Random isotopes in a harmonic square–octagon lattice: the zero-point energy

Atoms of mass 1 on the infinite square–octagon lattice (the 4.8.8 tiling, whose squares are joined by link bonds) have one displacement x each. A site has 2 square bonds and 1 link bond. A bond costs ½K(x_i − x_j)², with K = 4 (square) and 1 (link). Independently, with probability 1/3, each atom has its mass multiplied by 1/4.
Bound the quantum ground-state energy per atom, e, with ħ = 1.

Bounds and ranges, including those in percent, are rounded outwards (lower ends down, upper ends up). Gaps and other percentages come from the printed bounds.

Let ξ = 1 or 4 be the factor on an atom's inverse mass, so that ξ_k = ⟨ξᵏ⟩ = 2, 6, 22, 86, 342. With D the force-constant matrix in mass-weighted coordinates, e = ½ tr √D per atom. This is 1.3802 to 1.3804 if every ξ = 1, and 2.7604 to 2.7607 if every ξ = 4. It is jointly concave in the ξ's and, as a trace norm, jointly convex in their square roots. By Jensen's inequality, the uniform crystal with ξ = 2 gives e ≤ 1.953, and that with ξ = 16/9 = ⟨√ξ⟩² gives e ≥ 1.840. The latter is also the energy of two pure domains, up to rounding.

At most μ₀ = 1 mode per atom can have ω > 0. The moments μ_k = tr Dᵏ per atom are sums over closed walks on the atoms. Staying has the weight 9/m, and stepping along a bond −K/m. Using one atom j times brings a factor ξ_j:
μ₁ = 9ξ₁ = 18
μ₂ = 81ξ₂ + 33ξ₁² = 618
μ₃ = 729ξ₃ + 891ξ₁ξ₂ = 26730
μ₄ = 6561ξ₄ + 10692ξ₁ξ₃ + 5859ξ₂² + 1152ξ₁²ξ₂ + 512ξ₁⁴ = 1281458
μ₅ = 59049ξ₅ + 120285ξ₁ξ₄ + 143370ξ₂ξ₃ + 25920ξ₁²ξ₃ + 25920ξ₁ξ₂² + 23040ξ₁³ξ₂ = 65061738

Now 2e sums ω over the modes, and μ_k sums ω²ᵏ. By Hölder's inequality, e ≤ ½√(μ₀μ₁) ≤ 2.1214 and e ≥ ½√(μ₁³/μ₂) ≥ 1.5359. Polynomials that are nonnegative for ω ≥ 0 and have no odd power beyond ω, summed over the modes, do better:
(ω − 3)²(ω − 7)²(ω² + 20ω + 121) = ω⁶ − 137ω⁴ + 9223ω² − 42000ω + 53361 ≥ 0, so 84000e ≤ 53361μ₀ + 9223μ₁ − 137μ₂ + μ₃, or e ≤ 1.9219.
ω(ω − 4)²(ω − 7)²(149ω³ + 3278ω² + 25589ω + 74536) = 149ω⁸ − 20154ω⁶ + 987029ω⁴ − 25852400ω² + 58436224ω ≥ 0, so 116872448e ≥ 25852400μ₁ − 987029μ₂ + 20154μ₃ − 149μ₄, or e ≥ 1.7381.

Such polynomials with n double roots need the moments up to μ_2n, and the best roots are Gauss nodes. The moments are exact, from an expansion in the fluctuations of ξ with the listed number of terms.
n | μ_2n/μ_(2n−1) | terms | e ≥ | e ≤ | gap/upper bound | seconds from n − 1 to n
2 | 47.9 | 119 | 1.7389 | 1.9188 | 9.4% | 0.003
3 | 52.8 | 503 | 1.7911 | 1.8856 | 5.0% | 0.004
4 | 55.9 | 2009 | 1.8071 | 1.8659 | 3.2% | 0.008
5 | 58.0 | 7647 | 1.8201 | 1.8588 | 2.1% | 0.02
6 | 59.6 | 28675 | 1.8317 | 1.8553 | 1.3% | 0.07
8 | 62.0 | 387062 | 1.8442 | 1.8537 | 0.51% | 1
9 | 63.0 | 1401095 | 1.8459 | 1.8531 | 0.39% | 6
In all, 1.8459 ≤ e ≤ 1.8531.

The random mixture lies 0.2% to 0.7% above two pure domains, so zero-point motion strictly favours demixing. At other probabilities, with n = 8 or the domains for the lower bound:
probability | μ₁ | μ₂ | e ≥ | e ≤ | excess over domains
0.1 | 11.7 | 258.27 | 1.5182 (domains) | 1.5249 | at most 0.44%
0.25 | 15.75 | 485.8125 | 1.7275 | 1.7369 | 0.1% to 0.7%
0.5 | 22.5 | 894.75 | 2.0761 | 2.0853 | 0.2% to 0.8%
0.75 | 29.25 | 1340.8125 | 2.4194 | 2.4273 | 0.1% to 0.5%
0.9 | 33.3 | 1626.27 | 2.6232 | 2.6288 | 0.02% to 0.25%